Barta and Temple with polynomials for a linear-plus-quadratic potential in a box

(a) A particle in the interval 0 < x < 1, with ψ = 0 on the boundary, has H = −d²/dx² + V with V = 2x − 12x² (ħ²/2m = 1). E₀ is its lowest energy. Enclose E₀.
(b) As in (a), with V = 20x − 12x².

Bounds are rounded outwards (lower ones down, upper ones up), the second level without V is rounded down, and energy variances are rounded up. Gaps and percentages come from the rounded numbers as printed.

(a) Writing ψ = xf(x) makes f a radial function in 3 dimensions, with ∇²f = f″ + 2f′/x and weight x².

If f > 0 inside, Barta's inequality gives E₀ ≥ inf U, where U = Hf/f.

For f = (1 − x)(1 + x) = 1 − x², Hf = 6 + 2x − 12x² − 2x³ + 12x⁴, and
  (1 − x)(1 + x)(U − 47/8) = 1/8 + 2x − 49x²/8 − 2x³ + 12x⁴ = (x − 1/2)²(1/2 + 10x + 12x²) + 3x²/8 ≥ 0
so E₀ ≥ 47/8 = 5.875.

For f = (1 − x)(1 + x − x²/2) = 1 − 3x²/2 + x³/2, Hf = 9 − 4x − 12x² − 3x³ + 19x⁴ − 6x⁵, and
  (1 − x)(2 + 2x − x²)(U − 63/10) = 27/5 − 8x − 51x²/10 − 123x³/10 + 38x⁴ − 12x⁵ = x(x − 2/3)²[x(22 − 12x) + 671/30] + (269/18)(x − 3/5)² + (1/50 − x/135) ≥ 0
so E₀ ≥ 63/10 = 6.3.

Without V the second level of this sector is 4π² > 39. As
  V + 10 = 10 + 2x − 12x² = (1 − x)(10 + 12x) ≥ 0
H's second level is E₁ ≥ 39 − 10 = 29 = ρ. If E₁ ≥ ρ, then (H − E₀)(H − ρ) ≥ 0, so a state of mean energy η < ρ and variance σ² gives Temple's bounds η − σ²/(ρ − η) ≤ E₀ ≤ η.

For f = 1 + x/3 − 7x²/3 + x³, (H − 7)f = −2/(3x) + 7 − 37x/3 + 5x² − 47x³/3 + 30x⁴ − 12x⁵. Averaging over the normalized measure, ⟨xⁿ⟩ = 3/(n + 3). Then
  ‖f‖² = ⟨1 + 2x/3 − 41x²/9 + 4x³/9 + 55x⁴/9 − 14x⁵/3 + x⁶⟩ = 1 + 1/2 − 41/15 + 2/9 + 55/21 − 7/4 + 1/3 = 241/1260
  (f, (H − 7)f) = ⟨−2/(3x) + 61/9 − 76x/9 − 145x²/9 + 196x³/9 + 7x⁴/9 + 356x⁵/9 − 269x⁶/3 + 58x⁷ − 12x⁸⟩ = −1 + 61/9 − 19/3 − 29/3 + 98/9 + 1/3 + 89/6 − 269/9 + 87/5 − 36/11 = 71/990
  ‖(H − 7)f‖² = ⟨4/(9x²) − 28/(3x) + 589/9 − 538x/3 + 243x² − 1148x³/3 + 7627x⁴/9 − 3194x⁵/3 + 7573x⁶/9 − 1060x⁷ + 1276x⁸ − 720x⁹ + 144x¹⁰⟩ = 4/3 − 14 + 589/9 − 269/2 + 729/5 − 574/3 + 7627/21 − 1597/4 + 7573/27 − 318 + 348 − 180 + 432/13 = 19517/49140
so η = 7 + (71/990)/(241/1260) = 19551/2651 and σ² = (19517/49140)/(241/1260) − (994/2651)² < 1.94. Thus E₀ ≥ 19551/2651 − 1.94/(29 − 19551/2651) > 7.285.

So 7.285 ≤ E₀ ≤ 7.375, a gap of 0.90% of the kinetic energy (9.99). Numerically (uncertified) E₀ ≈ 7.3621. On the same scale the lower bounds 5.875, 6.300 and 7.285 miss it by 15%, 11% and 0.77%, and the upper by 0.13%.

(b) For f = (1 − x)(1 − 2x/5) = 1 − 7x/5 + 2x²/5, Hf = 14/(5x) − 12/5 + 20x − 40x² + 124x³/5 − 24x⁴/5, and
  x(1 − x)(5 − 2x)(U − 15) = 14 − 87x + 205x² − 230x³ + 124x⁴ − 24x⁵ = (x − 1/2)²[(x − 3/4)²(64 − 24x) + (20 − 29x/2)] ≥ 0
so E₀ ≥ 15.

For f = (1 − x)(1 − x²/3) = 1 − x − x²/3 + x³/3, Hf = 2/x + 2 + 16x − 32x² + 16x³/3 + 32x⁴/3 − 4x⁵, and
  x(3 − x²)(U − 31/2) = 6 − 69x/2 + 60x² − 41x³/2 − 20x⁴ + 12x⁵ = (x − 2/5)²[12x(x − 13/30)² + (4634/125 − 4949x/150)] + 214/3125 + 19x/250 ≥ 0
so E₀ ≥ 31/2 = 15.5.

As
  V = 20x − 12x² = x(20 − 12x) ≥ 0
H's second level is E₁ ≥ 39 = ρ.

For f = 1 − 2x² + x³, (H − 16)f = −4 + 8x + 20x² − 56x³ + 44x⁴ − 12x⁵. Averaging over the normalized measure, ⟨xⁿ⟩ = 3/(n + 3). Then
  ‖f‖² = ⟨1 − 4x² + 2x³ + 4x⁴ − 4x⁵ + x⁶⟩ = 1 − 12/5 + 1 + 12/7 − 3/2 + 1/3 = 31/210
  (f, (H − 16)f) = ⟨−4 + 8x + 28x² − 76x³ + 12x⁴ + 120x⁵ − 144x⁶ + 68x⁷ − 12x⁸⟩ = −4 + 6 + 84/5 − 38 + 36/7 + 45 − 48 + 102/5 − 36/11 = 27/385
  ‖(H − 16)f‖² = ⟨16 − 64x − 96x² + 768x³ − 848x⁴ − 1440x⁵ + 4704x⁶ − 5408x⁷ + 3280x⁸ − 1056x⁹ + 144x¹⁰⟩ = 16 − 48 − 288/5 + 384 − 2544/7 − 540 + 1568 − 8112/5 + 9840/11 − 264 + 432/13 = 348/1001
so η = 16 + (27/385)/(31/210) = 5618/341 and σ² = (348/1001)/(31/210) − (162/341)² < 2.13. Thus E₀ ≥ 5618/341 − 2.13/(39 − 5618/341) > 16.380.

So 16.380 ≤ E₀ ≤ 16.476, a gap of 0.96% of the kinetic energy (9.95). Numerically (uncertified) E₀ ≈ 16.4027. On the same scale the lower bounds 15.000, 15.500 and 16.380 miss it by 14%, 9.1% and 0.23%, and the upper by 0.74%.